Euler–Rayleigh sums for a confined well in three dimensions

(a) A particle in three dimensions is kept in r < 1, with ∂ψ/∂n = −ψ at r = 1. It has H = p² − λv, with ħ = 1 and v = 1 + r². Enclose the coupling λ₁ above which it has a negative level with angular momentum ℓ = 1. Also bound the next such coupling λ₂ with the same symmetry.
(b) As in (a), with v = 1 + r³.

Bounds are rounded outwards (lower ones down, upper ones up). Gaps and percentages come from the rounded numbers as printed.

(a) Writing ψ = rYf(r), with Y a spherical harmonic, makes f a radial function in 5 dimensions, with ∇²f = f″ + 4f′/r and weight r⁴. The wall sets f′(1) = −2f(1). The regular solution of −∇²f = λvf is Σ(−λ)ᵏfₖ, with f₀ = 1, and each rⁿ in vfₖ puts rⁿ⁺²/((n + 2)(n + 5)) into fₖ₊₁. With cₖ = fₖ(1) + fₖ′(1)/2, Σ(−λ)ᵏcₖ is entire of order ½ and equals Π(1 − λ/λⱼ). Newton's identities give sₖ = Σλⱼ⁻ᵏ, and sₖ^(−1/k) < λ₁ < sₖ₋₁/sₖ.

Order 1:
  f₁ = r²/10 + r⁴/28
  c₁ = 1/5 + 3/28 = 43/140
  s₁ = c₁ = 43/140
so λ₁ ≥ 3.25.

Order 2:
  f₂ = r⁴/280 + 19r⁶/7560 + r⁸/2464
  c₂ = 3/280 + 19/1890 + 5/2464 = 7583/332640
  s₂ = c₁s₁ − 2c₂ = 1849/19600 − 7583/166320 = 70937/1455300
so λ₁ ≥ 4.529 and λ₁ ≤ 6.302.

Order 3:
  f₃ = r⁶/15120 + 23r⁸/332640 + 971r¹⁰/43243200 + r¹²/443520
  c₃ = 1/3780 + 23/66528 + 971/7207200 + 1/63360 = 65797/86486400
  s₃ = c₁s₂ − c₂s₁ + 3c₃ = 3050291/203742000 − 326069/46569600 + 65797/28828800 = 2262809/220720500
so λ₁ ≥ 4.6032 and λ₁ ≤ 4.7547.

So 4.6032 ≤ λ₁ ≤ 4.7547, a gap of 3.3% of λ₁ itself. Numerically (uncertified) λ₁ ≈ 4.61131. On the same scale the lower bounds 3.2500, 4.5290 and 4.6032 miss it by 30%, 1.8% and 0.18%, and the upper bounds 6.3020 and 4.7547 by 37% and 3.1%.

Removing the first term from s₂, which works best, gives λ₂ ≥ (70937/1455300 − 1/4.7547²)^(−1/2) ≥ 14.8, against about 27.3 (uncertified).

(b) Order 1:
  f₁ = r²/10 + r⁵/40
  c₁ = 1/5 + 7/80 = 23/80
  s₁ = c₁ = 23/80
so λ₁ ≥ 3.47.

Order 2:
  f₂ = r⁴/280 + r⁷/560 + r¹⁰/5200
  c₂ = 3/280 + 9/1120 + 3/2600 = 207/10400
  s₂ = c₁s₁ − 2c₂ = 529/6400 − 207/5200 = 713/16640
so λ₁ ≥ 4.83 and λ₁ ≤ 6.71.

Order 3:
  f₃ = r⁶/15120 + r⁹/20160 + r¹²/91000 + r¹⁵/1404000
  c₃ = 1/3780 + 11/40320 + 1/13000 + 17/2808000 = 8129/13104000
  s₃ = c₁s₂ − c₂s₁ + 3c₃ = 16399/1331200 − 4761/832000 + 8129/4368000 = 47287/5591040
so λ₁ ≥ 4.9081 and λ₁ ≤ 5.0663.

So 4.9081 ≤ λ₁ ≤ 5.0663, a gap of 3.2% of λ₁ itself. Numerically (uncertified) λ₁ ≈ 4.91642. On the same scale the lower bounds 3.4700, 4.8300 and 4.9081 miss it by 29%, 1.8% and 0.17%, and the upper bounds 6.7100 and 5.0663 by 36% and 3.0%.

Removing the first term from s₂, which works best, gives λ₂ ≥ (713/16640 − 1/5.0663²)^(−1/2) ≥ 16, against about 29.5 (uncertified).